Lattice gas on the flattened diamond lattice, with a hard core, V₂, V₃ and V₄

The infinite flattened diamond lattice has sites (0,0,0), (1,1,1), repeated with periods (0,0,4), (2,0,2) and (0,2,2), with metric R² = 7x² + 7y² + z². Each site has an occupation n = 0 or 1, and H = Σ V nᵢnⱼ, counting each pair once, with couplings labelled by symmetry class. No two particles may form a pair of class 1.

class | R² | example | pairs per site
1 | 15 | (0,0,0) to (1,1,1) | 2
2 | 16 | (0,0,0) to (0,0,4) | 1
3 | 23 | (0,0,0) to (−1,1,3) | 2
4 | 32 | (0,0,0) to (2,0,2) | 4

Bound the least energy per site E₀ at each density θ from 0 to close packing, for (V₂, V₃, V₄) = (12, 5, −2), (5, 3, 4), (5, 2, 1), (8, −1, 4) and (3, −1, −1).

With spatial averages θ = ⟨n⟩ and P = ⟨nᵢnⱼ⟩, the energy per site is E = V₂P₂ + 2V₃P₃ + 4V₄P₄. An inequality that holds in every state of a small cluster can be averaged over all the cluster's symmetry images. That makes it a linear constraint on these moments in any configuration, periodic or not. Below, a, b, c, … are the values on a cluster's sites, in order, and brackets give the classes of their pairs. Coexisting domains of two structures attain the chord between their points (θ, E). Kanamori's method proves a chord to be E₀ by writing E minus the chord as a sum of nonnegative terms.

For (12, 5, −2), E = 12P₂ + 10P₃ − 8P₄. A search of periodic cells suggests these structures, with moments (θ, P₂, P₃, P₄):
I: the empty lattice; (0, 0, 0, 0); E = 0
II: particles only where z ≡ 0, 2 mod 7 (14-site cell, space group I4₁/amd); (2/7, 0, 0, 1/7); E = −8/7
III: particles only where z ≡ 0, 2 mod 5 (10-site cell, space group I4₁/amd); (2/5, 0, 1/5, 1/5); E = 2/5
IV: particles only where x ≡ 0 mod 2 (2-site cell, space group I-4m2); (1/2, 1/2, 0, 1/2); E = 2

On the triangle a (0,0,0), b (2,0,2), c (0,0,4) [ac in class 2; ab, bc in 4], the integer N = a−b+c has ⟨N⟩ = θ and ⟨N²⟩ = 3θ + 2P₂ − 4P₄, so N(N−1) ≥ 0 gives L₁ = θ + P₂ − 2P₄ ≥ 0.
Chord I–II is exact, as E + 4θ = 4L₁ + 8P₂ + 10P₃ ≥ 0.
On the tetrahedron a (0,0,0), b (1,1,1), c (−1,1,3), d (0,0,4) [ab, cd excluded; ad in 2; ac, bd in 3; bc in 4], N = a+b+c+d has ⟨N⟩ = 4θ and ⟨N²⟩ = 4θ + 2P₂ + 4P₃ + 2P₄, so (N−1)(N−2) ≥ 0 gives L₂ = 1 − 4θ + P₂ + 2P₃ + P₄ ≥ 0.
Chord II–III is exact, as E − ((27/2)θ − 5) = (13/2)L₁ + 5L₂ + (1/2)P₂ ≥ 0.
On (2,0,−2), (0,0,0), (1,1,1) [bc excluded; ac in 3; ab in 4], (b+c−a)(b+c−a−1) ≥ 0 gives L₃ = θ − P₃ − P₄ ≥ 0.
Chord III–IV is exact, as E − (16θ − 6) = 6L₁ + 6L₂ + 2L₃ ≥ 0.
On (0,0,0), (1,1,1) [excluded], L₄ = ⟨(1−a)(1−b)⟩ = 1 − 2θ ≥ 0.
Also 1/2 − θ = (1/2)L₄, so IV is close-packed.

So at chemical potential μ the ground state has θ = 2/7 for −4 < μ < 27/2 and θ = 2/5 for 27/2 < μ < 16. A linear program at fixed θ also bounds E₀, starting from the range that the one-site moment leaves each term alone (Fréchet's inequalities). The table gives its bound at the θ of II, III and IV as larger clusters are admitted, and the worst gap there, relative to |E| = 2 of IV.

θ | 2/7 | 2/5 | 1/2 | gap
each term alone (Fréchet) | −16/7 | −16/5 | −4 | 300%
plus L on ≤ 2 sites | −16/7 | −16/5 | −4 | 300%
plus L on ≤ 3 sites | −8/7 | −8/5 | −2 | 200%
plus L on ≤ 4 sites | −8/7 | 2/5 | 2 | 0

For (5, 3, 4), E = 5P₂ + 6P₃ + 16P₄. The candidates are:
I: θ = 0, E = 0
V: particles only where z ≡ 0 mod 5 (10-site cell, space group I4₁/amd); (1/5, 0, 0, 0); E = 0
VI: particles only where z ≡ 0 mod 3 (6-site cell, space group I4₁/amd); (1/3, 0, 1/3, 0); E = 2
III: θ = 2/5, E = 22/5
IV: θ = 1/2, E = 21/2

Chord I–V is exact, as E = 5P₂ + 6P₃ + 16P₄ ≥ 0.
On a (0,0,0), b (1,1,1), c (2,0,2), d (1,−1,3), e (0,0,4) [ab, bc, cd, de excluded; ae in 2; ad, be in 3; ac, bd, ce in 4], N = a+b+c+d+e has ⟨N⟩ = 5θ and ⟨N²⟩ = 5θ + 2P₂ + 4P₃ + 6P₄, so (N−1)(N−2) ≥ 0 gives L₅ = 1 − 5θ + P₂ + 2P₃ + 3P₄ ≥ 0.
Chord V–VI is exact, as E − (15θ − 3) = 3L₅ + 2P₂ + 7P₄ ≥ 0.
On the tetrahedron a (1,−1,−1), b (0,0,0), c (1,1,1), d (2,0,2) [ab, bc, cd excluded; ad in 3; ac, bd in 4], N = a+b+c+d has ⟨N⟩ = 4θ and ⟨N²⟩ = 4θ + 2P₃ + 4P₄, so (N−1)(N−2) ≥ 0 gives L₆ = 1 − 4θ + P₃ + 2P₄ ≥ 0.
Chord VI–III is exact, as E − (36θ − 10) = 4L₃ + 10L₆ + 5P₂ ≥ 0.
Chord III–IV is exact, as E − (61θ − 20) = 5L₁ + 14L₃ + 20L₆ ≥ 0.
So θ = 1/5 for 0 < μ < 15, θ = 1/3 for 15 < μ < 36 and θ = 2/5 for 36 < μ < 61. At θ = 1/2 the linear program's bound, with Fréchet's inequalities always kept, drops from 21/2 to 7 without L₃ and 11/2 without L₆. No other single L matters there.

For (5, 2, 1), E = 5P₂ + 4P₃ + 4P₄. The candidates are:
I: θ = 0, E = 0
V: θ = 1/5, E = 0
II: θ = 2/7, E = 4/7
III: θ = 2/5, E = 8/5
IV: θ = 1/2, E = 9/2

Chord I–V is exact, as E = 5P₂ + 4P₃ + 4P₄ ≥ 0.
Chord V–II is exact, as E − ((20/3)θ − 4/3) = (4/3)L₅ + (11/3)P₂ + (4/3)P₃ ≥ 0.
Chord II–III is exact, as E − (9θ − 2) = L₂ + L₅ + 3P₂ ≥ 0.
Chord III–IV is exact, as E − (29θ − 10) = 5L₁ + 6L₃ + 10L₆ ≥ 0.
So θ = 1/5 for 0 < μ < 20/3, θ = 2/7 for 20/3 < μ < 9 and θ = 2/5 for 9 < μ < 29. At θ = 1/2 the linear program's bound drops from 9/2 to 3 without L₃ and 13/4 without L₆. No other single L matters there.

For (8, −1, 4), E = 8P₂ − 2P₃ + 16P₄. The candidates are:
I: θ = 0, E = 0
VI: θ = 1/3, E = −2/3
III: θ = 2/5, E = 14/5
IV: θ = 1/2, E = 12

Chord I–VI is exact, as E + 2θ = 2L₃ + 8P₂ + 18P₄ ≥ 0.
Chord VI–III is exact, as E − (52θ − 18) = 20L₃ + 18L₆ + 8P₂ ≥ 0.
Chord III–IV is exact, as E − (92θ − 34) = 8L₁ + 36L₃ + 34L₆ ≥ 0.
So θ = 1/3 for −2 < μ < 52 and θ = 2/5 for 52 < μ < 92. At θ = 1/2 the linear program's bound drops from 12 to 3 without L₃ and 3 without L₆. No other single L matters there.

For (3, −1, −1), E = 3P₂ − 2P₃ − 4P₄. The candidates are:
I: θ = 0, E = 0
III: θ = 2/5, E = −6/5
IV: θ = 1/2, E = −1/2

Chord I–III is exact, as E + 3θ = L₁ + 2L₃ + 2P₂ ≥ 0.
Chord III–IV is exact, as E − (7θ − 4) = 3L₁ + 6L₃ + 4L₆ ≥ 0.
So θ = 2/5 for −3 < μ < 7. At θ = 2/5 the linear program's bound drops from −6/5 to −8/5 without L₃. No other single L matters there.

The searches whose results were kept took 1 s.